Casimir inequalities for a spin-(½, ½, ½, 1) Heisenberg strip with four sites, one triangle and one pentagon per cell

Each cell n ∈ ℤ has spins aₙ, bₙ, cₙ and dₙ of lengths ½, ½, ½ and 1 (ħ = 1), and

H = Σₙ [3 (aₙ·bₙ + bₙ·cₙ + cₙ·dₙ) + 4 (aₙ·cₙ + cₙ·aₙ₊₁ + dₙ·dₙ₊₁)].

Bound the ground-state energy per cell, e, in exact rationals by adding angular momenta.

Bounds and percentage ranges are rounded outwards (lower ends down, upper ends up), but a fraction's decimal after ≈ is rounded to the nearest. The gap and percentages come from the printed bounds.

Averaged over n, let x = ⟨aₙ·bₙ⟩, y = ⟨aₙ·cₙ⟩, z = ⟨bₙ·cₙ⟩, u = ⟨cₙ·dₙ⟩, v = ⟨cₙ·aₙ₊₁⟩ and w = ⟨dₙ·dₙ₊₁⟩, so that e = 3x + 4y + 3z + 3u + 4v + 4w. A block here is two groups of spins, with one coupling inside each and one between them. The pairs in a group of total length A add up to [A(A + 1) − Σs(s + 1)]/2, and groups of lengths A ≥ B have a scalar product in [−B(A + 1), AB]. A block's lowest level is a linear inequality on the means, and a linear program combines these.

Single bonds give x ≥ −3/4, y ≥ −3/4, z ≥ −3/4, u ≥ −1, v ≥ −3/4 and w ≥ −2, so e ≥ −9/4 − 3 − 9/4 − 3 − 3 − 8 = −43/2 = −21.5.

Blocks of three spins:
- (a₁ + b₁ + c₁)² ≥ 3/4 (spin ½ or more) puts its three pairs' sum at or above (3/4 − 3×3/4)/2, so x + y + z ≥ −3/4 (the last optimum had −9/4).
- c₁·(a₁ + a₂) ≥ −½×(1 + 1), so y + v ≥ −1 (was −3/2).
- c₁·(d₁ + a₂) ≥ −½×(3/2 + 1), so u + v ≥ −5/4 (was −7/4).
- d₂·(d₁ + d₃) ≥ −1×(2 + 1), so w ≥ −3/2 (was −2).
Then e = 3(x + y + z) + (y + v) + 3(u + v) + 4w ≥ −9/4 − 1 − 15/4 − 6 = −13. An optimal point is x = −1/2, y = −1/2, z = 1/4, u = −3/4, v = −1/2, w = −3/2. Such blocks of four, five or six gain nothing in x, y, z, u, v and w alone.

Bring in the uncoupled p = ⟨cₙ·bₙ₊₁⟩ and q = ⟨cₙ·cₙ₊₁⟩, which must cancel in the end:
- With c₁ + b₂ + c₂ of length ½ or 3/2, 3 a₂·(c₁ + b₂ + c₂) + c₁·b₂ + c₁·c₂ + b₂·c₂ is at least −9/4 − 3/4 = −3 or −15/4 + 3/4 = −3, so 3x + 3y + z + 3v + p + q ≥ −3.
- c₁·(a₁ + b₁ + d₁ + a₂) ≥ −½×(5/2 + 1), so y + z + u + v ≥ −7/4.
- c₁·(a₁ + b₁ + a₂) ≥ −½×(3/2 + 1), so y + z + v ≥ −5/4.
- c₁·(b₁ + d₁ + a₂) ≥ −½×(2 + 1), so z + u + v ≥ −3/2.
- With b₂ + c₂ of length 0 or 1, −2 c₁·(b₂ + c₂) + b₂·c₂ is at least 0 − 3/4 = −3/4 or −1 + 1/4 = −3/4, so z − 2p − 2q ≥ −3/4.
- d₂·(d₁ + c₂ + d₃) ≥ −1×(5/2 + 1), so u + 2w ≥ −7/2 (was −15/4).
Then e = (1/3)(x + y + z) + (8/9)(3x + 3y + z + 3v + p + q) + (2/3)(y + z + u + v) + (1/3)(y + z + v) + (1/3)(z + u + v) + (4/9)(z − 2p − 2q) + 2(u + 2w) ≥ −1/4 − 8/3 − 7/6 − 5/12 − 1/2 − 1/3 − 7 = −37/3 ≈ −12.3333. An optimal point is x = −1/12, y = −1/4, z = −5/12, u = −1/2, v = −7/12, w = −3/2, p = −1/12, q = 1/4.

All two-group blocks of up to six among nine consecutive spins (ordered a₁, b₁, c₁, d₁, a₂, …), with 32 unknowns, give e ≥ −11.7691 from 18 inequalities, a separate certificate that is not printed. The uncoupled p and q were picked with hindsight, by trying subsets of the means in this program's certificate.

From above, take products of blocks in which two groups at full length are coupled to their least total spin. The projection theorem gives the moments, and a bond between blocks has their product. Periods of 1 and 2 cells were searched.
- Single spins, repeated every two cells: point a₁, c₁, b₂, d₂ up and b₁, d₁, a₂, c₂ down. Then x = −1/4, y = 1/4, z = −1/4, u = −1/2, v = −1/4 and w = −1, so e ≤ −7.
- Pairs, repeated every two cells: couple a₂ with b₂ to a singlet, so that ⟨a₂·b₂⟩ = −3/4; likewise c₂ with a₃; point b₁, d₁ up and c₁, d₂ down. Then x = (0 − 3/4)/2 = −3/8, y = 0, z = (−1/4 + 0)/2 = −1/8, u = (−1/2 + 0)/2 = −1/4, v = (0 − 3/4)/2 = −3/8 and w = −1, so e ≤ −31/4 = −7.75.
- Up to five spins, repeated every two cells: couple b₁ + d₁ + a₂ (spin 2) with c₁ to total spin 3/2, pointing down, so that, for example, ⟨c₁·d₁⟩ = −3/4, ⟨b₁·c₁⟩ = −3/8, ⟨dᶻ₁⟩ = −9/10, ⟨bᶻ₁⟩ = −9/20 and ⟨cᶻ₁⟩ = 3/10; likewise b₂ + d₂ + a₃ with c₂, pointing up. Then x = −81/400, y = 27/200, z = −3/8, u = −3/4, v = −3/8 and w = −81/100, so e ≤ −3273/400 = −8.1825.

Numerically, locally translation-invariant density matrices on 9 spins certify e ≥ −11.064 (0.7 s for the best cluster tried), and a matrix-product state of bond dimension 32 certifies e ≤ −10.501 (1 s). The gap between the rational bounds −11.7691 (from all two-group blocks) and −3273/400 is 3.59, about 34% of |e| ≈ 10.501. By the numerical bounds, the rational lower bound's own error is 19 to 36% of that gap.

The matrix-product state has x = −0.4407, y = 0.0444, z = −0.2396, u = −0.4723, v = −0.4960, w = −1.3093, p = 0.2163 and q = −0.0702 (uncertified). Its excess over −37/3, which includes its own error, is the sum of each inequality's slack times its multiplier:

inequality | slack | multiplier | product
x + y + z ≥ −3/4 | 0.1141 | 1/3 | 0.0380
3x + 3y + z + 3v + p + q ≥ −3 | 0.2296 | 8/9 | 0.2041
y + z + u + v ≥ −7/4 | 0.5865 | 2/3 | 0.3910
y + z + v ≥ −5/4 | 0.5588 | 1/3 | 0.1863
z + u + v ≥ −3/2 | 0.2921 | 1/3 | 0.0974
z − 2p − 2q ≥ −3/4 | 0.2182 | 4/9 | 0.0970
u + 2w ≥ −7/2 | 0.4091 | 2 | 0.8182

These products, from the rounded means, add up to 1.8320.

With coupling J on the y, v and w bonds, e = 3x + Jy + 3z + 3u + Jv + Jw. Keep to coupled pairs. Other blocks then matter too:
- c₁·(b₁ + d₁) ≥ −½×(3/2 + 1), so z + u ≥ −5/4.
- a₂·(c₁ + b₂) ≥ −½×(1 + 1), so x + v ≥ −1.

J | optimal x, y, z, u, v, w | e ≥
0 to 12/5 | −3/4, 1/4, −1/4, −1, −1/4, −5/4 | −6 − (5/4)J
12/5 to 12 | −1/4, −1/4, −1/4, −1/2, −3/4, −3/2 | −3 − (5/2)J